Ground-state bootstrap of a Fermi–Pasta–Ulam–Tsingou chain with fixed ends

On the whole of ℝ², with ħ = 1, H = ½(p_x² + p_y²) + V and
  V = 0.25[x⁴ + (y − x)⁴ + y⁴].
Bound the ground energy E₀ on both sides.

Bounds, including derived ones, are rounded outwards (lower ones down, upper ones up). Widths, growth factors and percentages come from the printed numbers, and keep two significant digits.

Expanded, V = 0.5x⁴ − x³y + 1.5x²y² − xy³ + 0.5y⁴. The ground state is invariant under (x, y) → (−x, −y) and (x, y) → (y, x). The partial derivatives of V are
  V_x = 2x³ − 3x²y + 3xy² − y³
  V_y = −x³ + 3x²y − 3xy² + 2y³
Stationarity, ⟨[H, O]⟩ = 0, gives
  O = xp_x: ⟨p_x²⟩ = 2⟨x⁴⟩ − 3⟨x³y⟩ + 3⟨x²y²⟩ − ⟨xy³⟩
So E₀ = ⟨ε⟩, with ε = 1.5x⁴ − 3x³y + 4.5x²y² − 3xy³ + 1.5y⁴.

Every state has ⟨O†O⟩ ≥ 0, and the ground state also has ⟨O†[H, O]⟩ ≥ 0, as O cannot lower its energy. For O = ∂_x + W, with a polynomial W, these are ⟨P⟩ ≥ 0 and ⟨N⟩ ≥ 0, where
  P = xV_x + W² − W_x, N = ½V_xx − 2WV_x + 0.5|∇W|², and likewise in the other variables.

From below:
  O = ∂_x + 1.2x − 0.3y: P₁ = 2x⁴ − 3x³y + 3x²y² − xy³ + 1.44x² − 0.72xy + 0.09y² − 1.2
  O = ∂_y − 0.3x + 1.2y: P₂ = −x³y + 3x²y² − 3xy³ + 2y⁴ + 0.09x² − 0.72xy + 1.44y² − 1.2
  ε − 0.5P₁ − 0.5P₂ = 0.5x⁴ − x³y + 1.5x²y² − xy³ + 0.5y⁴ − 0.765x² + 0.72xy − 0.765y² + 1.2
This equals 0.86 + vᵀGv, where the positive pivots of G's Gaussian elimination show that it is a sum of squares:
  v = (y², xy, x², 1), G = [0.5, −0.5, 0.47, −0.3825; −0.5, 0.56, −0.5, 0.36; 0.47, −0.5, 0.5, −0.3825; −0.3825, 0.36, −0.3825, 0.34], pivots ≈ 0.50, 0.060, 0.043, 0.012
Hence E₀ ≥ 0.86.

From above:
  O = ∂_x + 2.1x − 0.2y: N₃ = −8.4x⁴ + 13.4x³y − 13.8x²y² + 5.4xy³ − 0.4y⁴ + 3x² − 3xy + 1.5y² + 2.225
  O = ∂_y − 0.2x + 2.1y: N₄ = −0.4x⁴ + 5.4x³y − 13.8x²y² + 13.4xy³ − 8.4y⁴ + 1.5x² − 3xy + 3y² + 2.225
  −ε − 0.23N₃ − 0.23N₄ = 0.524x⁴ − 1.324x³y + 1.848x²y² − 1.324xy³ + 0.524y⁴ − 1.035x² + 1.38xy − 1.035y² − 1.0235
This equals −1.57 + vᵀGv:
  v = (y², xy, x², 1), G = [0.524, −0.662, 0.48, −0.5175; −0.662, 0.888, −0.662, 0.69; 0.48, −0.662, 0.524, −0.5175; −0.5175, 0.69, −0.5175, 0.5465], pivots ≈ 0.52, 0.052, 0.024, 0.0092
Hence E₀ ≤ 1.57.

Give weight 1 to x and y and weight 2 to each momentum. Both conditions, for all O up to a total weight, and stationarity, for products of two such O, form a semidefinite program in the moments. Its least and greatest ⟨H⟩ bound E₀, and its duals are checked exactly. The width between the bounds is relative to the zero-point energy, E₀ − min V ≈ 1.13.

constraints | free moments | lower | upper | width | seconds
⟨V⟩ with position moments only | 5 | 0 | none | — | 0.03
weight 2, without ⟨O†[H, O]⟩ ≥ 0 | 5 | 0.902 | none | — | 0.03
weight 2 (8 operators) | 5 | 0.902 | 1.475 | 0.51 | 0.05
weight 3 (16 operators) | 10 | 1.1280 | 1.152 | 0.021 | 0.07
weight 4 (30 operators) | 16 | 1.1300646 | 1.13027 | 1.8×10⁻⁴ | 0.1
weight 5 (50 operators) | 25 | 1.13006921 | 1.13006951 | 2.7×10⁻⁷ | 0.3

Trial states give E₀ ≤ 1.227 (Hartree product) and E₀ ≤ 1.13006923 (44 oscillator states a variable). The bootstrap's upper bound passes the first at weight 3.

With constraints left out at weight 4, each bound's distance from the opposite end of the best interval, [1.13006921, 1.13006923], grows by the factor in brackets:

restriction | lower | upper
momenta appear in no product | 1.1235 (×1400) | 1.472 (×1700)
no product of two momenta | 1.129997 (×16) | 1.13032 (×1.2)
⟨O†O⟩ only without momenta | 1.003 (×27000) | 1.1377 (×38)
⟨O†[H, O]⟩ ≥ 0 only to weight 3, stationarity kept | 1.1280 (×450) | 1.152 (×110)
⟨O†O⟩ only to weight 3 | 1.12922 (×180) | 1.1359 (×29)

The same constraints bound other means. The further columns are uncertified.

mean of | certified at weight 4 | a loose optimum at weight 2, without ⟨O†[H, O]⟩ ≥ 0 | Hartree product state
x² | [0.37487, 0.37509] | 0.45 | 0.31
xy | [0.11777, 0.11793] | 0.12 | 0 within 10⁻⁴
x⁴ | [0.39057, 0.39071] | 0.34 | 0.27
p_x² | [0.75337, 0.75351] | 0.60 | 0.82

The covariance of x and y is in [0.11777, 0.11793], so they are correlated. The variance of x is at least 0.374, so the dipole sum rule makes its polarizability at least 4 × 0.374² ≥ 0.559. A Gaussian with variances 0.3 and 0.3 gives E₀ ≤ 1.239, above the best upper bound by 9.6% of the zero-point energy.